Bounds on the spread of a π₄ hole in lumazine

Lumazine, C₆H₄N₄O₂, has the SMILES O=c1[nH]c(=O)c2nccnc2[nH]1, whose order numbers its heavy atoms. It is held planar, with these (y, z) in Å: O1 (1.13, −3.37), C2 (0.58, −2.29), N3 (−0.80, −2.13), C4 (−1.56, −0.94), O5 (−2.77, −0.97), C6 (−0.71, 0.28), N7 (−1.30, 1.48), C8 (−0.50, 2.54), C9 (0.90, 2.41), N10 (1.51, 1.23), C11 (0.69, 0.16), N12 (1.28, −1.09). Hydrogens lie on the outer bisectors, with N–H = 1.01 Å and C–H = 1.09 Å. Ĥ is the Coulomb Hamiltonian of 8 of its 14 valence π electrons (76 electrons in all are frozen) in 8 orbitals: π₄² π₅² π₆² π₇² of Hartree–Fock (RHF) in 6-31G, and the lowest 4 of the 5 virtual π combinations closest to the STO-3G space. Its rounded integrals define a finite-basis problem, not the continuum one. Energies are in eV, with totals counted from E(RHF) = −596.821 Eh. The Fock levels are π₄ −13.83 (22% on N12), π₅ −12.66 (33% on N10), π₆ −11.98 (42% on N3), π₇ −10.04 (23% on C8), π₈ 2.67, π₉ 3.85 (36% on C11), π₁₀ 5.77 (29% on C2) and π₁₁ 7.65 (21% on C2). Percentages are uncertified weights of orbitals on atoms and, below, of vectors in excitations i → a of the RHF determinant (only the largest are listed).

ψ is the lowest of 1764 ¹A′ states (in Cs). An electron is suddenly removed from π₄. Bound the probability F(t) that the ion is left less than t above ψ, from k Lanczos steps on the normalized hole state. Their diagonal and off-diagonal elements a_k and b_k are fixed by its first 2k energy moments (ψ comes from an untimed, verified diagonalization). Bounds are rounded outwards. Widths are taken from the printed bounds; other table entries, intermediate steps and diagnostics use unrounded values.

The π₄ spin orbital has occupation 0.9871, and its hole spreads over 2352 ²A″ states with mean a₁ = 14.098, against Koopmans' 13.83. The variance, b₁² = 2.548², is 18% π₆² → π₁₀, 9.4% π₇² → π₉ and 6.0% π₅ π₇ → π₈. By Cantelli, F(10) ≤ 2.548²/(2.548² + 4.098²) ≈ 0.279 and F(22) ≥ 7.902²/(2.548² + 7.902²) ≈ 0.905.

With a₂ = 22.772 and b₂ = 4.883, the orthonormal polynomials at t = 16 are p₁ = 1.902/2.548 = 0.7465 and p₂ = (−6.772×0.7465 − 2.548)/4.883 = −1.5571. So a line at 16 can hold at most 1/(1 + 0.7465² + 1.5571²) ≈ 0.252. It does so when the Lanczos matrix is extended to 3×3 with the diagonal element 16 − 4.883×0.7465/(−1.5571) ≈ 18.3, which gives the rounded weights 0.7181 at 12.9, 0.2512 at 16 and 0.0307 at 26.3. By the Chebyshev–Markov–Stieltjes inequalities, its weight below t, without and with that line, encloses the true one: F(16) is in [0.717, 0.970]. No gap is needed.

The chain goes on with (a, b) = (28.4, 10.5), (30.7, 14.4), …, and 32 steps take 90 ms. The table bounds F(t), and its last row the most that any cell of a fine partition of the energy axis can hold:
t | k = 1 | k = 2 | k = 4 | k = 8 | k = 16 | k = 32
10 | [0, 0.279] | [0, 0.059] | [0, 0.013] | [0, 0.009] | [0, 0.009] | [0, 0.001]
12 | [0, 0.597] | [0, 0.299] | [0, 0.135] | [0.001, 0.088] | [0.008, 0.020] | [0.009, 0.010]
13 | [0, 0.844] | [0, 0.769] | [0, 0.712] | [0.003, 0.542] | [0.008, 0.244] | [0.051, 0.053]
14 | [0, 0.999] | [0.128, 0.959] | [0.369, 0.931] | [0.573, 0.916] | [0.799, 0.899] | [0.891, 0.892]
15 | [0.111, 1] | [0.530, 0.965] | [0.696, 0.942] | [0.821, 0.920] | [0.875, 0.902] | [0.891, 0.892]
16 | [0.357, 1] | [0.717, 0.970] | [0.793, 0.951] | [0.866, 0.926] | [0.886, 0.909] | [0.891, 0.893]
18 | [0.700, 1] | [0.844, 0.980] | [0.861, 0.970] | [0.891, 0.948] | [0.896, 0.941] | [0.916, 0.928]
22 | [0.905, 1] | [0.913, 1] | [0.923, 0.997] | [0.935, 0.991] | [0.943, 0.986] | [0.953, 0.975]
any one line | ≤ 1 | ≤ 0.95 | ≤ 0.91 | ≤ 0.89 | ≤ 0.87 | ≤ 0.84

Diagonalization (uncertified) finds the main lines 0.042 at 12.62 (86% π₅ hole), 0.84 at 13.37 (80% π₄ hole), 0.018 at 17.11 (41% π₇² → π₈) and 0.0090 at 20.12 (20% π₆ π₇ → π₁₀). By k = 32, at least 16% of the π₄ hole is provably outside its strongest line.

For each hole, the same bounds on F at a window's two ends bound the weight in it:
hole | occupation | a₁ | b₁ | k | heaviest Ritz line | window | weight in it
π₄ | 0.987 | 14.10 | 2.55 | 32 | 0.840 at 13.37 | 11 to 15 | [0.883, 0.884]
π₅ | 0.976 | 13.09 | 2.21 | 32 | 0.904 at 12.62 | 11 to 15 | [0.951, 0.952]
π₆ | 0.988 | 12.29 | 2.82 | 32 | 0.912 at 11.49 | 9 to 13 | [0.913, 0.914]
π₇ | 0.975 | 10.49 | 2.38 | 32 | 0.948 at 10.01 | 8 to 12 | [0.949, 0.950]